Error bounds on the dipole moment μ_z of triplet BeGe

BeGe has a bond of 2.17 Å, with z pointing from Be to Ge. Ĥ is the Coulomb Hamiltonian of 6 electrons (30 more are frozen) in 8 orbitals: 8σ² 9σ² 4π² of Hartree–Fock (ROHF) in cc-pVTZ, and the 4 virtual combinations closest to the ANO-RCC-MB space. Its rounded integrals define a finite-basis problem, not the continuum one. Energies are in mEh, with totals counted from E(ROHF) = −2089.944 Eh. The spin-averaged Fock levels are 8σ −586 (72% on Ge), 9σ −316 (56% on Ge), 4π −113 (77% on Ge), 10σ −0.1 (73% on Be), 5π 127 (77% on Be) and 11σ 365 (54% on Be). Percentages are uncertified weights of orbitals on atoms and, below, of vectors in excitations i → a of the ROHF determinant (only the largest are listed).

ψ is the lowest of 384 ³A₂ states (in C₂v), and A is the dipole moment μ_z, Σqz over all charges q, about the centre of nuclear charge (in D). Operators are projected on these states. Atomic orbitals are the valence ANO-RCC-MB functions, projected on the active orbitals and Löwdin-orthogonalized. Enclose ⟨A⟩ in ψ from the means E, a and standard deviations σ, Δ of Ĥ, A in trial states φ: configuration interaction truncated by excitation rank. A sharp floor under the second level may be used. Bounds are rounded outwards. Widths are taken from the printed bounds; other table entries, intermediate steps and diagnostics use unrounded values.

As an exception, ratios quoted in the text come from the printed numbers. Bounds on sin θ are rounded up, and the worst-case cos θ down.

The one-electron matrix of A has the rounded eigenvalues −5.24, −1.01 (×2), 1.01, 6.79, 9.32 (×2), 13.41, and the frozen electrons add −13.86. Filling the unrounded ones from either end with 4 up spins and 2 down spins gives A₋ = −26.4 ≤ A ≤ A₊ = 47.8. Shell by shell, ROHF gives −13.861 (frozen electrons) + 2×0.885 (8σ) + 2×3.423 (9σ) + 2×1.209 (4π) ≈ −2.83. The determinant's Δ² = 2×6.02² (9σ → 10σ) + 2×4.24² (4π → 5π) + 2×1.92² (9σ → 11σ) + … ≈ 10.8², and its σ² = 185² is 18% 9σ 4π → 10σ 5π, 15% 9σ² → 10σ² and 11% 9σ² → 5π². The second ³A₂ level (79% 9σ → 10σ), rounded down, is β = 15. A verified Cholesky factorization of Ĥ − β plus a rank-one term proves that only ψ lies below it (this step needs the whole matrix, and is not timed below).

Write ψ = φ cos θ + χ sin θ, with χ ⊥ φ. Any admixture of levels above β adds to the spread of φ's energy, so (Temple, Eckart) tan θ ≤ σ/(β − E), which for CISD is 68.71/(15 + 58.3): at worst, sin θ = 0.684 and cos θ = 0.7294. If B ⪰ 0 has mean b in φ, Cauchy–Schwarz gives ⟨B⟩ ≥ ⟨ψ|B|φ⟩²/b ≥ (b cos θ − Δ sin θ)²/b for a positive bracket (Weinhold). Here a = −0.62 and Δ = 8.501. For B = A + 26.4 the bracket is 25.78×0.7294 − 8.501×0.684 = 12.99, so ⟨A⟩ ≥ −26.4 + 12.99²/25.78 ≈ −19.9. For B = 47.8 − A the bracket is 48.42×0.7294 − 8.501×0.684 = 29.50, so ⟨A⟩ ≤ 47.8 − 29.50²/48.42 ≈ 29.9.

The same steps for each trial state, with the milliseconds taken to find it, give:
φ | dimension | ms | E | σ | a | Δ | sin θ ≤ | lower | upper
ROHF | 1 | <0.1 | 0.0 | 185 | −2.83 | 10.8 | 0.997 | A₋ | A₊
CIS | 15 | 0.2 | −2.6 | 181 | −2.63 | 10.8 | 0.996 | A₋ | A₊
CISD | 85 | 0.3 | −58.3 | 68.7 | −0.62 | 8.50 | 0.684 | −19.9 | 29.9
CISDT | 227 | 1 | −61.5 | 38.9 | −0.83 | 8.05 | 0.454 | −12.1 | 15.5
CISDTQ | 349 | 4 | −62.7 | 10.2 | −0.72 | 7.96 | 0.131 | −3.2 | 2.2
CISDTQ5 | 383 | 5 | −62.8 | 0.584 | −0.73 | 7.95 | 0.00751 | −0.85 | −0.60

The ROHF value, −2.826, is first excluded by CISDTQ5, and that proves that correlation in this space raises ⟨A⟩ by 1.97 to 2.23 D. ⟨A⟩ is negative, as CISDTQ5 is the first to prove, so that the Ge end is the negative one. The width at CISDTQ5 is 12% of 2.10, the distance from ROHF's −2.83 to the uncertified true −0.73.

Diagonalization (uncertified) gives E₀ = −62.80 and ⟨A⟩ = −0.727, and locates the slack. For some of the trial states, the table compares the bound on sin θ that an exact E₀ would allow with the true value, and then shows what the error χ is made of and how much it changes ⟨A⟩:
φ | E − E₀ | Eckart's √((E − E₀)/(β − E₀)) | true sin θ | χ | unsigned cosine of χ and (A − a)φ | linear term, sin 2θ ⟨χ, Aφ⟩ | ⟨A⟩ − a
CISD | 4.5 | 0.24 | 0.077 | 59% triples | 0.12 | −0.16 | −0.11
CISDT | 1.3 | 0.13 | 0.038 | 87% quadruples | 0.16 | 0.099 | 0.11
CISDTQ | 0.060 | 0.028 | 0.0063 | 92% 5-fold excitations | 0.042 | −0.0042 | −0.0037
CISDTQ5 | 0.00014 | 0.0014 | 0.00025 | 96% 6-fold excitations | 0.031 | 0.00012 | 0.00013

At CISDT, the bound on sin θ is 12 times the truth: it allows for an error only 77.8 above E₀, while the root-mean-square excitation is 1030. For CISDT, (A − a)φ is 81% singles and χ mainly quadruples, and taking the two as parallel overstates the linear term 6.2-fold.

With CISDTQ5's sin θ ≤ 0.00751, other observables are bounded too:
observable | range | ROHF | a | Δ | lower | upper
spin population of Be, n↑ − n↓ on that atom for the largest S_z | [−2, 4] | 0.457 | 0.361 | 0.859 | 0.347 | 0.374
quadrupole moment Θ_zz, ½Σq(3z² − r²) over all charges q, about the centre of nuclear charge (in ea₀²) | [−72, 32] | 7.66 | 3.80 | 12.3 | 3.60 | 3.99

Varying Be–Ge, with new orbitals, CISDTQ5 gives:
Be–Ge | β − E | σ | sin θ ≤ | range | a | Δ | lower | upper
1.90 Å | 77 | 0.366 | 0.00476 | [−24.8, 43.2] | −0.63 | 7.81 | −0.71 | −0.55
2.17 Å | 78 | 0.584 | 0.00751 | [−26.4, 47.8] | −0.73 | 7.95 | −0.85 | −0.60
2.50 Å | 81 | 0.763 | 0.00940 | [−28.9, 53.6] | −0.91 | 7.98 | −1.07 | −0.75
2.90 Å | 89 | 0.443 | 0.00495 | [−32.3, 60.7] | −0.91 | 7.66 | −0.99 | −0.83
3.50 Å | 96 | 0.104 | 0.00108 | [−38, 72] | −0.513 | 6.85 | −0.528 | −0.498